Is there a complete gap above band 2 of a tetragonal lattice with space group P4/nmm?

An atom in the infinite continuum has H = −∇² + V with

V = −0.6 cos z + 0.5 (sin x sin z + sin y sin z).

The coordinates are the phases bᵢ·r of the cell's reciprocal basis, so ∇² = ∂x² + ∂y² + 0.75∂z², with energies in units of ħ²b₁²/2m. Reciprocal vectors G = (h, j, l) have integer entries, and |G|² = h² + j² + 0.75l². Bound Δ = min E₃(k) − max E₂(k), over the whole Brillouin zone of the primitive cell.

Bounds are rounded outwards (lower ones down, upper ones up), and squared distances are rounded up. Percentages and bounds on Δ come from the printed numbers, unless marked “before rounding” or “by slope”.

Term by term V ≥ −(0.6×1 + 0.5×2) = −1.6, and subdividing the cell proves V ≥ v = −1.17.

Symmetry and time reversal leave 1/16 of the zone, a polyhedron with corners Γ = (0, 0, 0), Z = (0, 0, 1/2), X = (1/2, 0, 0), R = (1/2, 0, 1/2), M = (1/2, 1/2, 0) and A = (1/2, 1/2, 1/2), where |k|² ≤ 11/16. Plane waves up to a cutoff give upper bounds. On the rest H(k) ≥ d(G) = (|G| − |k|max)² − 1.17. If every d exceeds 0.9, subtracting Σ V|G⟩⟨G|V/(d − 0.9) over them (Schur) gives a lower matrix, whose levels below 0.9 are lower bounds at every k. Where a coarse search puts the edges, the two matrices give:

G² up to | waves | least d | E₂ at Γ | E₃ at M
3 | 29 | (√4 − 0.829)² − 1.17 ≈ 0.2 | ≤ 0.398, no lower bound | ≤ 0.299, no lower bound
5.75 | 81 | (√6.75 − 0.829)² − 1.17 ≈ 2.0 | [0.3838, 0.3867] | [0.2822, 0.2864]
9.75 | 147 | (√10 − 0.829)² − 1.17 ≈ 4.3 | [0.386067, 0.386083] | [0.285396, 0.285446]

With 147 waves, the symmetry points and corners show that Δ ≤ 0.286 − 0.386 = −0.1:

k | levels for V = 0 | lower bands, roughly | E₂ | E₃
Γ | 0, 3/4 (×2) | −0.25 | [0.386, 0.387] | [0.769, 0.770]
Z | 3/16 (×2), 19/16 (×8) | −0.22 | [0.247, 0.248] | [0.803, 0.805]
X | 1/4 (×2), 1 (×4) | −0.02 | [−0.016, −0.015] | [0.743, 0.744]
R | 7/16 (×4) | 0.01 | [0.014, 0.015] | [0.577, 0.578]
M | 1/2 (×4) | 0.18 | [0.175, 0.176] | [0.285, 0.286]
A | 11/16 (×8) | 0.20 | [0.196, 0.197] | [0.320, 0.321]

In between, use that H(k) − |k|² is affine in k. Cut the domain into eight cells and freeze the two lowest states of each centre. Their top Ritz value is at least E₂ and convex in k, so the corners prove E₂ ≤ 0.581:

corners (worst 6 cells) | top Ritz value there
Γ, X, (1/4, 0, 1/4), (1/4, 1/4, 1/4) | 0.581, 0.088, 0.262, 0.314
Γ, X, (1/4, 1/4, 0), (1/4, 1/4, 1/4) | 0.574, 0.082, 0.299, 0.321
Γ, Z, R, (1/4, 1/4, 1/4) | 0.540, 0.367, 0.287, 0.317
(1/4, 1/4, 1/4), Z, R, A | 0.314, 0.523, 0.112, 0.299
(1/4, 1/4, 0), X, M, (1/4, 1/4, 1/4) | 0.311, 0.024, 0.231, 0.340
(1/4, 1/4, 1/4), X, M, A | 0.327, 0.042, 0.245, 0.336

For E₃, cut the domain afresh, and in each cell add to the lower matrix a large multiple of the projector on the centre's two lowest states. That has rank two, so the least eigenvalue μ is still at most E₃. For any point c, μ − |k − c|² is concave in k, so its least value at the corners bounds the whole cell. With rounded entries this gives E₃ ≥ 0.222:

corners (worst 6 cells) | μ there | c | squared distance to c | least difference
Γ, Z, R, A | 0.622, 0.634, 0.415, 0.262 | (0.38, 0.38, 0.38) | 0.398, 0.300, 0.170, 0.040 | 0.222
(1/4, 1/4, 0), X, M, (1/4, 1/4, 1/4) | 0.371, 0.722, 0.238, 0.376 | (0.48, 0.48, 0.02) | 0.107, 0.232, 0.002, 0.146 | 0.230
(1/4, 1/4, 1/4), X, M, (1/2, 1/4, 1/4) | 0.363, 0.731, 0.240, 0.519 | (0.46, 0.46, 0.04) | 0.122, 0.215, 0.005, 0.079 | 0.235
(1/4, 1/4, 1/4), (1/2, 1/4, 1/4), M, (1/2, 1/2, 1/4) | 0.398, 0.490, 0.246, 0.260 | (0.5, 0.5, 0.09) | 0.145, 0.082, 0.007, 0.020 | 0.239
(1/4, 1/4, 1/4), (1/2, 1/4, 1/4), (1/2, 1/2, 1/4), A | 0.401, 0.484, 0.261, 0.277 | (0.5, 0.5, 0.33) | 0.130, 0.068, 0.005, 0.022 | 0.255
(1/4, 1/4, 1/4), X, R, A | 0.363, 0.691, 0.536, 0.267 | (0.44, 0.44, 0.44) | 0.100, 0.343, 0.200, 0.010 | 0.257

Conversely, E₂ ≥ 0.386067 at Γ and E₃ ≤ 0.285446 at M, so Δ ≤ −0.100621. The slack is the distance to that, as a share of its size. Now bisect the worst cell repeatedly, each half keeping its parent's bound if that is better. Here the corner values and distances aren't rounded. For comparison, the last column uses only that √(E + 1.17) has slope at most 1 in k, with at least as many cells.

cells | max E₂ ≤ | min E₃ ≥ | Δ ≥ | slack | time | Δ ≥, by slope
3 + 3 | 0.682 | 0.184 | −0.498 | 395% | 63 ms | −2.086
8 + 8 | 0.581 | 0.223 | −0.358 | 256% | 0.2 s | −1.549
40 + 40 | 0.390 | 0.263 | −0.127 | 26% | 1.2 s | −0.792
200 + 200 | 0.3861 | 0.2834 | −0.1027 | 2.1% | 6.0 s | −0.397
200 + 800 | 0.386083 | 0.285396 | −0.100687 | 0.066% | 18 s | −0.226

So −0.100687 ≤ Δ ≤ −0.100621, and the bands overlap. Before rounding, the cutoff's uncertainty in the two levels behind the upper bound makes up nearly all of this interval. Discarding the cells whose bounds rule them out puts the maximum within 0.026 of Γ and the minimum within 0.089 of M, up to symmetry, so the overlap is indirect.

The same proof at other depths gives:

V scaled by | max E₂ | min E₃ | Δ
0.5 | [0.633, 0.634] | [0.435, 0.439] | [−0.199, −0.194]
1 | [0.386067, 0.386083] | [0.285396, 0.285446] | [−0.100687, −0.100621]
1.5 | [0.080, 0.081] | [0.082, 0.085] | [0.001, 0.005]
2 | [−0.258, −0.257] | [−0.145, −0.142] | [0.112, 0.116]

The gap opens between 1 and 1.5 times this depth.